Bounds on the spread of a π₁ hole in oxamide

Oxamide, C₂H₄N₂O₂, is the planar all-trans zigzag NH₂–C(O)–C(O)–NH₂, numbered 1 to 4 in that order, with O5 on C2 and O6 on C3. Its chain bonds lie in the yz plane at ±30° to +y, with the even atoms towards +z, and all its angles are 120°. Its bonds, and their symmetric copies, are N1–C2 = 1.35, C2–C3 = 1.52, C2–O5 = 1.23 and N–H = 1.01 Å. Ĥ is the Coulomb Hamiltonian of 8 π electrons (38 more are frozen) in 6 orbitals: π₁² π₂² π₃² π₄² of Hartree–Fock (RHF) in cc-pVDZ, and the 2 virtual π combinations closest to the STO-3G space. Its rounded integrals define a finite-basis problem, not the continuum one. Energies are in eV, with totals counted from E(RHF) = −336.749 Eh. The Fock levels are π₁ −16.71 (23% each on C2 and C3), π₂ −14.85 (18% each on O5 and O6), π₃ −11.55 (28% each on N1 and N4), π₄ −11.22 (31% each on N1 and N4), π₅ 4.92 (27% each on C2 and C3) and π₆ 9.88 (35% each on C2 and C3). Percentages are uncertified weights of orbitals on atoms and, below, of vectors in excitations i → a of the RHF determinant (only the largest are listed).

ψ is the lowest of 57 ¹Ag states (in C₂h). An electron is suddenly removed from π₁. Bound the probability F(t) that the ion is left less than t above ψ, from k Lanczos steps on the normalized hole state. Their diagonal and off-diagonal elements a_k and b_k are fixed by its first 2k energy moments (ψ comes from an untimed, verified diagonalization). Bounds are rounded outwards. Widths are taken from the printed bounds; other table entries, intermediate steps and diagnostics use unrounded values.

The π₁ spin orbital has occupation 0.9888, and its hole spreads over 105 ²Au states with mean a₁ = 16.877, against Koopmans' 16.71. The variance, b₁² = 3.541², is 31% π₃ π₄ → π₆, 25% π₃² → π₅ and 20% π₄² → π₅. By Cantelli, F(13) ≤ 3.541²/(3.541² + 3.877²) ≈ 0.455 and F(25) ≥ 8.123²/(3.541² + 8.123²) ≈ 0.840.

With a₂ = 23.442 and b₂ = 5.281, the orthonormal polynomials at t = 19 are p₁ = 2.123/3.541 = 0.5995 and p₂ = (−4.442×0.5995 − 3.541)/5.281 = −1.1748. So a line at 19 can hold at most 1/(1 + 0.5995² + 1.1748²) ≈ 0.366. It does so when the Lanczos matrix is extended to 3×3 with the diagonal element 19 − 5.281×0.5995/(−1.1748) ≈ 21.7, which gives the rounded weights 0.5805 at 14.4, 0.3650 at 19 and 0.0545 at 28.6. By the Chebyshev–Markov–Stieltjes inequalities, its weight below t, without and with that line, encloses the true one: F(19) is in [0.580, 0.946]. No gap is needed.

The chain goes on with (a, b) = (32.0, 8.1), (36.5, 9.9), …, and 32 steps take 5 ms. The table bounds F(t), and its last row the most that any cell of a fine partition of the energy axis can hold:
t | k = 1 | k = 2 | k = 4 | k = 8 | k = 16 | k = 32
13 | [0, 0.455] | [0, 0.226] | [0, 0.024] | [0, 0.002] | [0, 0.001] | [0, 0.001]
15 | [0, 0.781] | [0, 0.763] | [0, 0.758] | [0.068, 0.740] | [0.695, 0.733] | [0.732, 0.733]
16 | [0, 0.943] | [0.036, 0.896] | [0.516, 0.783] | [0.689, 0.746] | [0.732, 0.733] | [0.732, 0.733]
17 | [0.001, 1] | [0.255, 0.919] | [0.655, 0.795] | [0.715, 0.753] | [0.732, 0.734] | [0.732, 0.733]
18 | [0.091, 1] | [0.454, 0.933] | [0.695, 0.812] | [0.723, 0.767] | [0.732, 0.736] | [0.732, 0.733]
19 | [0.264, 1] | [0.580, 0.946] | [0.714, 0.841] | [0.727, 0.797] | [0.732, 0.748] | [0.732, 0.733]
21 | [0.575, 1] | [0.710, 0.973] | [0.735, 0.946] | [0.739, 0.939] | [0.784, 0.915] | [0.863, 0.876]
25 | [0.840, 1] | [0.840, 1] | [0.907, 0.995] | [0.921, 0.990] | [0.935, 0.986] | [0.965, 0.978]
any one line | ≤ 1 | ≤ 0.88 | ≤ 0.77 | ≤ 0.74 | ≤ 0.74 | ≤ 0.74

Diagonalization (uncertified) finds the main lines 0.73 at 14.93 (69% π₁ hole), 0.12 at 20.53 (22% π₂ π₃ → π₅), 0.041 at 21.37 (22% π₂ π₃ → π₅) and 0.031 at 24.45 (14% π₁ π₃² → π₅²). By k = 32, at least 26% of the π₁ hole is provably outside its strongest line.

For each hole, the same bounds on F at a window's two ends bound the weight in it:
hole | occupation | a₁ | b₁ | k | heaviest Ritz line | window | weight in it
π₁ | 0.989 | 16.88 | 3.54 | 32 | 0.732 at 14.93 | 13 to 17 | [0.732, 0.733]
π₂ | 0.989 | 15.02 | 3.94 | 32 | 0.803 at 13.22 | 11 to 15 | [0.803, 0.804]
π₃ | 0.987 | 11.77 | 4.40 | 32 | 0.924 at 10.59 | 9 to 13 | [0.924, 0.925]
π₄ | 0.988 | 11.41 | 4.34 | 32 | 0.935 at 10.30 | 8 to 12 | [0.934, 0.935]